A wire with seven sharp bends

A hard-walled strip of width 1 has mitred corners. Its centre line comes from infinity, turns 150° left at A, runs 3.5, turns 45° right at B, runs 1.5, turns 45° left at C, runs 3.5, turns 120° right at D, runs 2.5, turns 60° right at E, runs 3.5, turns 120° left at F, runs 1.5, turns 30° left at G, and goes on for ever. Bound the eigenvalues λₙ of −∇² below the continuum's edge π².

Bounds are rounded outwards (lower ones down, upper ones up), and the sector's radius is rounded down. Gaps and binding energies come from the printed numbers.

A 30° sector of radius 3.863 fits into the outer corner at A, out to the inner corner. The first zero of J₆ is below 9.937, so λ₁ ≤ (9.937/3.863)² ≤ 6.618, which is already below the edge.

Let the two leads start 1/4 beyond the first and last inner corners. Cut each lead off. A hard wall at the cut raises the levels. A Robin wall with the coefficient κ = √(t − ε), where t is that lead's threshold, can only lower any level that lies below the energy ε. With ε at the edge, finite elements (Lehmann–Goerisch from below, Ritz from above) bracket the count:

lead kept, in widths | Robin levels ≥ | hard levels ≤ | count | time
0 | 5.649, 7.834, 7.912, 9.809, 9.981 | 6.019, 7.913, 7.977, 9.822, 9.998 | 4 | 1.2 s
1/2 | 5.800, 7.884, 7.912, 9.810, 9.980 | 5.856, 7.912, 7.923, 9.820, 9.994 | 4 | 1.1 s
3/2 | 5.821, 7.898, 7.912, 9.805, 9.974 | 5.833, 7.904, 7.915, 9.818, 9.990 | 4 | 0.9 s

Putting ε at each level gives the lower bounds below, and trial tails that decay at the rate κ give the upper ones. Binding is the edge minus the upper bound.

n | κ | lower | upper | binding/edge | gap/binding
1 | 2.009 | 5.8229 | 5.8297 | 40.9% | 0.17%
2 | 1.402 | 7.90139 | 7.90209 | 19.9% | 0.036%
3 | 1.398 | 7.91399 | 7.91438 | 19.8% | 0.020%
4 | 0.2335 | 9.8124 | 9.8148 | 0.56% | 4.4%

So exactly four levels lie below the edge. By the same method, a lone bend has its lowest level in [9.8597, 9.8599] at 30°, [9.8208, 9.8210] at 45°, [9.7195, 9.7199] at 60°, [7.9131, 7.9186] at 120° and [5.8233, 5.8309] at 150°. So by the upper bounds λ₁ binds 1.00 times as strongly as the sharpest bend alone. The table gives the trial probabilities (uncertified).

n | AB | BC | CD | DE | EF | FG | both ends
1 | 50.0% | <0.1% | <0.1% | <0.1% | <0.1% | <0.1% | 50.0%
2 | <0.1% | <0.1% | 5.6% | 5.8% | 44.0% | 42.4% | 2.2%
3 | <0.1% | <0.1% | 44.1% | 44.3% | 5.7% | 5.6% | 0.3%
4 | 27.3% | 40.0% | 25.0% | 1.8% | 1.5% | <0.1% | 4.4%